Lower bounds from smaller clusters, for t d μ⁻ μ⁻

Four point charges move in continuous three-dimensional space, with H = Σ pᵢ²/2mᵢ + Σᵢ<ⱼ qᵢqⱼ/rᵢⱼ and ħ = 1. Particles 1 to 4 are t, d, μ⁻, μ⁻, with charges +1, +1, −1, −1 and masses 26.58, 17.75, 1, 1 in muon masses, so that energies are in muonic hartree. Only Coulomb forces act, and nothing decays. E is the bottom of the spectrum, at zero total momentum, with identical particles symmetric in space. Labels such as 13 name groups of particles. Bound E by splitting H.

Bounds are rounded outwards (lower ones down, upper ones up), with the hydrogen molecule's inverse masses rounded down. Gaps, and percentages of them, come from the printed numbers.

If H is split into pieces, E is at least the sum of their ground energies. An attraction −g/r with kinetic energy νk²/2, where the momentum k is conjugate to the separation, has the ground energy −g²/(2ν). An isolated pair has ν = 1/mᵢ + 1/mⱼ:
attracting pairs | g | ν | energy alone
13, 14 | 1 | 1/26.58 + 1 | −0.4819
23, 24 | 1 | 1/17.75 + 1 | −0.4733

Drop the repulsions (12, 34) and divide each particle's kinetic energy equally among its attractions. Rounded down, the pairs get ν₁₃ = ν₁₄ = 0.5188; ν₂₃ = ν₂₄ = 0.5281, so E ≥ −½[2 × 1/0.5188 + 2 × 1/0.5281] ≥ −3.8212. Tuning the shares was found to gain under 1%.

At zero total momentum p₁ can be eliminated, and any combination Σcₙpₙ with cⱼ − cᵢ = 1 (and c₁ = 0) is conjugate to the separation of i and j. A semidefinite program picks
k₁₃ = 0.186p₂ + p₃ + 0.099p₄, ν₁₃ = 0.623
k₁₄ = 0.186p₂ + 0.099p₃ + p₄, ν₁₄ = 0.623
k₂₃ = −0.201p₂ + 0.799p₃ − 0.086p₄, ν₂₃ = 0.628
k₂₄ = −0.201p₂ − 0.086p₃ + 0.799p₄, ν₂₄ = 0.628
To three decimals, Σνk² is 0.094p₂² + 1.035p₃² + 1.035p₄² + 0.075p₂·p₃ + 0.075p₂·p₄ + 0.074p₃·p₄, and twice the kinetic energy is 0.094p₂² + 1.038p₃² + 1.038p₄² + 0.075p₂·p₃ + 0.075p₂·p₄ + 0.075p₃·p₄. Unrounded, the latter minus the former is positive semidefinite. So E ≥ −½[2 × 1/0.623 + 2 × 1/0.628] ≥ −3.1975.

A triple can also keep part of a repulsion. Each takes a positive part of the kinetic form, which fixes its three ν (rounded here, with their shares of the isolated values; the rest of each is spent in triples that lack that pair). Its energy is at least inf (hφ)/φ for its Hamiltonian h and any φ > 0 (Barta). Here log φ is a polynomial of 255 terms in compactified distances, and Bernstein expansions verify the infimum. With optimized shares:
134: potential −0.47/r₁₃ − 0.47/r₁₄ + 0.51/r₃₄, with ν₁₃ = 0.3271 (32%), ν₁₄ = 0.3271 (32%), ν₃₄ = 0.3327 (17%). Its pair 13 alone would have −0.3377, and the triple is above −0.34170.
234: potential −0.45/r₂₃ − 0.45/r₂₄ + 0.49/r₃₄, with ν₂₃ = 0.3152 (30%), ν₂₄ = 0.3152 (30%), ν₃₄ = 0.2539 (13%). Its pair 23 alone would have −0.3212, and the triple is above −0.32496.
123 (and likewise 124): potential −0.53/r₁₃ − 0.55/r₂₃ + 0.5/r₁₂, with ν₁₃ = 0.5593 (54%), ν₂₃ = 0.5716 (54%), ν₁₂ = 0.0001 (0.11%). Its pair 23 alone would have −0.2646, and the triple is above −0.33137.
So E ≥ −0.34170 − 0.32496 − 2 × 0.33137 ≥ −1.3294.

Alternatively, keep all six forces. At each distance R of its nuclei, a hydrogen molecule's electrons lie above the clamped curve W(R), which includes 1/R and is bounded below separately. Let −ε(s) be the resulting lower bound on the nuclear motion sk²/2 + W, so that ε(0) = 1.1746. Let 3 and 4 play the molecule's electrons, with an inverse mass of at least a = 1, and keep only the relative motion of 1 and 2, whose inverse masses, rounded down, add up to ν = 0.09395. Scaling gives s = ν/a ≥ 0.093, and E ≥ −ε/a = −1.0919/1 ≥ −1.0919.

From above, 200 correlated Gaussians give E ≤ −1.0509, in ball arithmetic. Relative to that energy:
pieces | E ≥ | gap | seconds
pairs, equal shares | −3.8212 | 264% | –
pairs, mixed momenta | −3.1975 | 204% | 0.04
triples | −1.3294 | 27% | 94
one hydrogen molecule | −1.0919 | 3.9% | –
Thus −1.0919 ≤ E ≤ −1.0509, from the row for one hydrogen molecule. Triples close 87% of the gap that pairs leave.

The rest is uncertified. The triples' own trial energies add up to −1.3116, so up to about 6.4% of their gap comes from bounding them, and the rest from the splitting. With the repulsions dropped, the best triples would give about −3.05. In the Gaussian state the repulsion is 0.576 (12) and 0.502 (34), or 50% of the pairs' gap of 2.1466. Each triple's mean in that state exceeds its bound. The last column is the loss, relative to |E|, of the best splitting without that triple and its copies.
triple | mean | excess, over all copies | loss without it
134 | −0.23731 | 0.10439 | 18%
234 | −0.22284 | 0.10212 | 17%
123 (×2) | −0.29540 | 0.07194 | 92%

The relaxations' optimal ⟨1/r⟩, beside the Gaussian state's:
pairs | coupling | pairs' optimum | triples' optimum | Gaussians
12 | +1 | dropped | 0.50 | 0.576
13, 14 | −1 | 1.61 | 0.84 | 0.801
23, 24 | −1 | 1.59 | 0.83 | 0.789
34 | +1 | dropped | 0.23 | 0.502